Magnetization curves of an Ising model on the hcp lattice, with J₁, J₁′, J₂ and J₄

The infinite hcp lattice consists of the integer points (x, y, z) with x − y ≡ 0 mod 3 for even z and x − y ≡ 1 mod 3 for odd z, with metric R² = x² + xy + y² + 2z². Each site has a spin σ = ±1, and H = Σ J σᵢσⱼ, counting each pair once, with couplings labelled by symmetry class.

class | R² | example | pairs per site
1 | 3 | (0,0,0) to (1,1,0), Δz = 0 | 3
1′ | 3 | (0,0,0) to (1,0,1), Δz = ±1 | 3
2 | 6 | (0,0,0) to (0,2,1) | 3
4 | 9 | (0,0,0) to (2,1,1), Δz = ±1 | 6

Bound the least energy per site E₀ at each magnetization M from 0 to 1, for (J₁, J₁′, J₂, J₄) = (6, 4, −1, 1), (20, 11, 3, 4) and (20, 9, 4, 2).

With spatial averages M = ⟨σ⟩ and C = ⟨σᵢσⱼ⟩, the energy per site is E = 3J₁C₁ + 3J₁′C₁′ + 3J₂C₂ + 6J₄C₄. An inequality that holds in every state of a small cluster can be averaged over all the cluster's symmetry images. That makes it a linear constraint on these moments in any configuration, periodic or not. Below, a, b, c, … are the values on a cluster's sites, in order, and brackets give the classes of their pairs. Coexisting domains of two structures attain the chord between their points (M, E). Kanamori's method proves a chord to be E₀ by writing E minus the chord as a sum of nonnegative terms.

For (6, 4, −1, 1), E = 18C₁ + 12C₁′ − 3C₂ + 6C₄. A search of periodic cells suggests these structures, with moments (M, C₁, C₁′, C₂, C₄):
I: σ = −1 only where x + y ≡ 0 mod 2 (4-site cell, B19 order); (0, −1/3, −1/3, 1, −1/3); E = −15
II: σ = −1 only at (0,0,0), (0,2,1), with periods (0,0,2), (2,2,0), (−2,4,0) (8-site cell, D0₁₉ order); (1/2, 0, 0, 1, 0); E = −3
III: σ = +1 everywhere; (1, 1, 1, 1, 1); E = 33

On the right triangle a (0,0,0), b (2,1,1), c (0,2,1) [bc in class 1; ac in 2; ab in 4], ⟨(b+c−a)²⟩ = 3 + 2C₁ − 2C₂ − 2C₄ ≥ 1, as the sum is odd, so L₁ = 1 + C₁ − C₂ − C₄ ≥ 0.
On the rhombus a (0,0,0), b (1,1,0), c (0,−1,1), d (1,0,1) [ab, cd in 1; ac, ad, bd in 1′; bc in 4], ⟨(a+b+c+d−1)²⟩ = 5 − 8M + 4C₁ + 6C₁′ + 2C₄ ≥ 1, so L₂ = 2 − 4M + 2C₁ + 3C₁′ + C₄ ≥ 0.
On the tetrahedron a (0,0,0), b (1,1,0), c (−1,2,0), d (0,−1,1) [ab, ac, bc in 1; ad in 1′; bd, cd in 4], ⟨(a+b+c+d−1)²⟩ = 5 − 8M + 6C₁ + 2C₁′ + 4C₄ ≥ 1, so L₃ = 2 − 4M + 3C₁ + C₁′ + 2C₄ ≥ 0.
Chord I–II is exact, as E − (24M − 15) = 3L₁ + 3L₂ + 3L₃ ≥ 0.
On (0,0,0), (2,1,1) [in class 4], L₄ = ⟨(1−a)(1−b)⟩ = 1 − 2M + C₄ ≥ 0.
On (0,0,0), (1,0,1) [in class 1′], L₅ = ⟨(1−a)(1−b)⟩ = 1 − 2M + C₁′ ≥ 0.
On (0,0,0), (1,1,0) [in class 1], L₆ = ⟨(1−a)(1−b)⟩ = 1 − 2M + C₁ ≥ 0.
Chord II–III is exact, as E − (72M − 39) = 3L₁ + 9L₄ + 12L₅ + 15L₆ ≥ 0.

So in a field, with energy E − hM, M = 0 for 0 < h < 24, M = 1/2 for 24 < h < 72 and M = 1 for h > 72. A linear program at fixed M also bounds E₀, starting from the range that the one-site moment leaves each term alone (Fréchet's inequalities). The table gives its bound at the M of I and II as larger clusters are admitted, and the worst gap there, relative to the 15 by which I beats a random arrangement with the same M, which has E = 0.

M | 0 | 1/2 | gap
each term alone (Fréchet) | −39 | −3 | 160%
plus L on ≤ 3 sites | −39 | −3 | 160%
plus L on ≤ 4 sites | −15 | −3 | 0

For (20, 11, 3, 4), E = 60C₁ + 33C₁′ + 9C₂ + 24C₄. The candidates are:
I: M = 0, E = −30
IV: σ = −1 only where y ≡ 0 mod 3 (6-site cell); (1/3, −1/3, 1/9, 1/9, 1/9); E = −38/3
II: M = 1/2, E = 9
V: σ = −1 only where 2x + 3z ≡ 1 mod 6 (6-site cell); (2/3, 1/3, 1/3, 1/3, 1/3); E = 42
III: M = 1, E = 126

On (0,0,0), (1,1,0), (−1,2,0) [all pairs in class 1], (a+b+c)² ≥ 1 gives L₇ = 1 + 3C₁ ≥ 0.
On the regular tetrahedron a (2,−1,0), b (0,0,0), c (1,1,0), d (1,0,1) [ab, ac, bc in 1; ad, bd, cd in 1′], ⟨(a+b+c+d−1)²⟩ = 5 − 8M + 6C₁ + 6C₁′ ≥ 1, so L₈ = 2 − 4M + 3C₁ + 3C₁′ ≥ 0.
On a (2,−1,0), b (0,0,0), c (−2,1,0), d (1,1,0), e (−1,2,0), f (0,3,0), g (1,0,1), k (−1,1,1), l (0,2,1), add these lines, whose means follow the arrows:
  −(a + b + c + d + e + f) − 2(g + k + l) → −12M
  2(gk + gl + kl) + ab + ad + bc + bd + be + ce + de + df + ef → 15C₁
  ag + bg + bk + ck + dg + dl + ek + el + fl → 9C₁′
  bl + dk + eg → 3C₂
  ak + al + cg + cl + fg + fk → 6C₄
Over 2⁹ states the least sum is −7, so L₉ = 7 − 12M + 15C₁ + 9C₁′ + 3C₂ + 6C₄ ≥ 0.
Chord I–IV is exact, as E − (52M − 30) = 3L₃ + L₇ + L₈ + 3L₉ ≥ 0.
On a (0,0,0), b (1,1,0), c (−1,2,0), d (1,0,1), e (2,1,1), f (0,2,1) [ab, ac, bc, de, df, ef in 1; ad, bd, be, bf, cf in 1′; af, cd in 2; ae, ce in 4], ⟨(a+b+c+d+e+f−3)²⟩ = 15 − 36M + 12C₁ + 10C₁′ + 4C₂ + 4C₄ ≥ 1, so L₁₀ = 7 − 18M + 6C₁ + 5C₁′ + 2C₂ + 2C₄ ≥ 0.
Chord IV–II is exact, as E − (130M − 56) = (15/2)L₃ + (15/2)L₆ + L₈ + (9/2)L₁₀ ≥ 0.
Chord II–V is exact, as E − (198M − 90) = 15L₄ + (21/2)L₅ + 33L₆ + (9/2)L₁₀ ≥ 0.
On (0,0,0), (0,2,1) [in class 2], L₁₁ = ⟨(1−a)(1−b)⟩ = 1 − 2M + C₂ ≥ 0.
Chord V–III is exact, as E − (252M − 126) = 24L₄ + 33L₅ + 60L₆ + 9L₁₁ ≥ 0.
So M = 0 for 0 < h < 52, M = 1/3 for 52 < h < 130, M = 1/2 for 130 < h < 198, M = 2/3 for 198 < h < 252 and M = 1 for h > 252. At M = 0 the linear program's bound, with Fréchet's inequalities always kept, drops from −30 to −94/3 without L₃, −152/5 without L₇ and −48 without L₉. No other single L matters there.

For (20, 9, 4, 2), E = 60C₁ + 27C₁′ + 12C₂ + 12C₄. The candidates are:
VI: σ = −1 only where 2x + 3z ≡ 0, 3, 5 mod 6 (6-site cell); (0, −1/3, −1/9, −1/9, −1/9); E = −77/3
VII: σ = −1 only where x + y + 4z ≡ 0, 2, 5 mod 8 (16-site cell); (1/4, −1/3, 1/6, −1/6, 0); E = −35/2
IV: M = 1/3, E = −43/3
VIII: σ = −1 only where x + y + 4z ≡ 0, 3 mod 8 (16-site cell); (1/2, 0, 1/3, 0, 1/6); E = 11
V: M = 2/3, E = 37
III: M = 1, E = 111

On the sites of L₁₀, ⟨(a+b+c+d+e+f−1)²⟩ = 7 − 12M + 12C₁ + 10C₁′ + 4C₂ + 4C₄ ≥ 1, so L₁₂ = 3 − 6M + 6C₁ + 5C₁′ + 2C₂ + 2C₄ ≥ 0.
On a (2,−1,0), b (0,0,0), c (3,0,0), d (1,1,0), e (−1,2,0), f (2,2,0), g (0,3,0), k (1,0,1), l (2,1,1), m (0,2,1), add:
  −(a + b + c + d + e + f + g + k + l + m) → −10M
  2(ab + cf + eg) + ad + bd + cd + de + df + dg + kl + km + lm → 15C₁
  dk + dl + dm → 3C₁′
  al + bm + ck + ek + fm + gl → 6C₂
  am + bl + cm + el + fk + gk → 6C₄
Over 2¹⁰ states the least sum is −8, so L₁₃ = 8 − 10M + 15C₁ + 3C₁′ + 6C₂ + 6C₄ ≥ 0.
On a (2,−1,0), b (0,0,0), c (−2,1,0), d (1,1,0), e (−1,2,0), f (0,3,0), g (0,−1,1), k (1,0,1), l (−1,1,1), m (2,1,1), o (0,2,1), p (−2,3,1), add:
  −(a + b + c + d + e + f + g + k + l + m + o + p) → −12M
  2(ab + ad + bc + bd + be + ce + de + df + ef + gk + gl + kl + km + ko + lo + lp + mo + op) → 36C₁
  ak + bg + bk + bl + cl + dk + dm + do + el + eo + ep + fo → 12C₁′
  2(bo + dl + ek) + ag + am + cg + cp + fm + fp → 12C₂
  al + ao + bm + bp + ck + co + dg + dp + eg + em + fk + fl → 12C₄
Over 2¹² states the least sum is −16, so L₁₄ = 4 − 3M + 9C₁ + 3C₁′ + 3C₂ + 3C₄ ≥ 0.
Chord VI–VII is not proved: E − ((98/3)M − 232/9) = (97/12)L₇ + (61/12)L₁₂ + (1/12)L₁₃ + (4/9)L₁₄ ≥ 0 falls 1/9 short.
On the sites of L₈, ⟨(a+b+c−d−1)²⟩ = 5 − 4M + 6C₁ − 6C₁′ ≥ 1, so L₁₅ = 2 − 2M + 3C₁ − 3C₁′ ≥ 0.
Chord VII–IV is exact, as E − (38M − 27) = 7L₇ + 6L₁₂ + L₁₅ ≥ 0.
Chord IV–VIII is exact, as E − (152M − 65) = 21L₆ + 6L₁₀ + L₁₅ ≥ 0.
On a (0,0,0), b (1,1,0), c (−1,2,0), d (0,3,0), e (1,0,1), f (−1,1,1), g (2,1,1), k (0,2,1), add:
  −2(a + f) − 4(b + c + d + e + g + k) → −28M
  ac + bc + bd + cd + ef + eg + ek + gk → 8C₁
  be + bg + bk + ck + dk − af → 4C₁′
  ak + bf + ce + dg → 4C₂
  ag + cg + de + df → 4C₄
Over 2⁸ states the least sum is −12, so L₁₆ = 3 − 7M + 2C₁ + C₁′ + C₂ + C₄ ≥ 0.
Chord VIII–V is exact, as E − (156M − 67) = 26L₆ + 5L₁₀ + 2L₁₆ ≥ 0.
Chord V–III is exact, as E − (222M − 111) = 12L₄ + 27L₅ + 60L₆ + 12L₁₁ ≥ 0.
So M = 1/3 for 38 < h < 152, M = 1/2 for 152 < h < 156, M = 2/3 for 156 < h < 222 and M = 1 for h > 222. This leaves out the structures next to an unproved chord. At M = 1/3 the linear program's bound drops from −43/3 to −44/3 without L₁₅. No other single L matters there.

The searches whose results were kept took 0.8 s, with candidate clusters and inequalities already listed.